A one-dimensional cluster A₅B with contact forces

The real line holds five bosons A of mass 2 and one particle B of mass 1. H = Σpᵢ²/2mᵢ + Σgᵢⱼδ(xᵢ − xⱼ) over 15 pairs (ħ = 1), where g(AA) = 1 and g(AB) = −3. Is A₅B stable, and where is the bottom E of its spectrum?

Decimal bounds are rounded outwards (lower ones down, upper ones up). Percentages come from the printed bounds.

A pair of reduced mass μ has the cusp exp(−κ|x|), with κ = −μg: κ(AA) = −1 × 1 = −1 and κ(AB) = 3 × 2/3 = 2. So AB is bound at −½ × 2 × 3 = −3.

Hall–Post: the internal kinetic energy is the sum of the pairs' relative ones with weights (mᵢ + mⱼ)/11, and each weight divides that pair's energy. Dropping the AA repulsion leaves E ≥ −5 × 3/(3/11) = −55.

Barta: E is at least the least Hψ/ψ of any positive ψ. The product ψ of the 15 cusps cancels every δ, and decays in each gap at the rate a = Σκ of the pairs spanning it. With vᵢ = −∂ᵢ ln ψ/mᵢ, the three orderings up to reflection have
ordering | a | v | Hψ/ψ = −Σ½mv²
AAAAAB | −2, −2, 0, 4, 10 | 1, 0, −1, −2, −3, 10 | −1 − 1 − 4 − 9 − 50 = −65
AAAABA | −2, −2, 0, 4, −2 | 1, 0, −1, −2, 6, −1 | −1 − 1 − 4 − 18 − 1 = −25
AAABAA | −2, −2, 0, −2, −2 | 1, 0, −1, 2, 0, −1 | −1 − 1 − 2 − 1 = −5
The least value, in AAAAAB, proves E ≥ −65. The rate between A₂ and A₃B is −2, so ψ is not normalizable and is no trial state.

The v need not be a gradient. Squaring ∂ᵢ + mᵢvᵢ proves E ≥ −max Σ½mv² whenever the separation speeds of two neighbours, before and after their exchange, add up to at least −2g: −2 for AA and 6 for AB. The optimum rounds to this, with v reversed and negated in mirror images.
ordering | v | Σ½mv²
AAAAAB | 0, 0, 0, −0.64, −1.64, 4.56 | 13.496
AAAABA | 0, −0.13, −1.13, −2.13, 2.39, 2.19 | 13.48285
AAABAA | −0.27, −1.27, −2.27, 0.73, 2.21, 1.21 | 13.45335
In AAAABA, for instance, AA has 2 × (−0.13) = −0.26, AA has 2 × (−1) = −2, AB has 4.52 + 1.48 = 6 with AAABAA and BA has −0.2 + 6.2 = 6 with AAAAAB. Hence E ≥ −13.496.

For an upper bound, let the rate in a gap depend freely on the two groups that it separates: a = 0.92 for A–A₄B, 6.2 for B–A₅, 2.6 for A₂–A₃B, 5.2 for AB–A₄ and 4.1 for A₃–A₂B.
ordering | probability, rounded to sum to 1 | v | Σ½mv² | contacts Σga
AAAAAB | 0.0471 | −0.46, −0.84, −0.75, −0.55, −0.5, 6.2 | 21.25 | 0.92 + 2.6 + 4.1 + 5.2 − 18.6 = −5.78
AAAABA | 0.3176 | −0.46, −0.84, −0.75, −0.55, 4.28, 0.46 | 11.15 | 0.92 + 2.6 + 4.1 − 15.6 − 2.76 = −10.74
AAABAA | 0.6353 | −0.46, −0.84, −0.75, 1.5, 0.84, 0.46 | 3.522 | 0.92 + 2.6 − 12.3 − 7.8 + 0.92 = −15.66
The unrounded entries give E ≤ −6.8502, and sums of 3, 8 and 24 such functions, which lack in–out correlation between identical particles, give −7.0289, −7.1301 and −7.2166 (1.1 s).

Against E ≤ −7.2166, relative gaps are 662% for Hall–Post, 801% for Barta and 87% for the unrounded v, whose bound is −13.4773 (0.11 s). Dropping the AA repulsion lowers that to −21.016.

The same bound on the fragments gives thresholds of at least −11.4306 for A + A₄B, at least −8.9844 for A₂ + A₃B, at least −6.1250 for A₃ + A₂B, −3 for AB + A₄ and 0 for B + A₅. The upper bound is not below the value for A + A₄B, so stability is left open.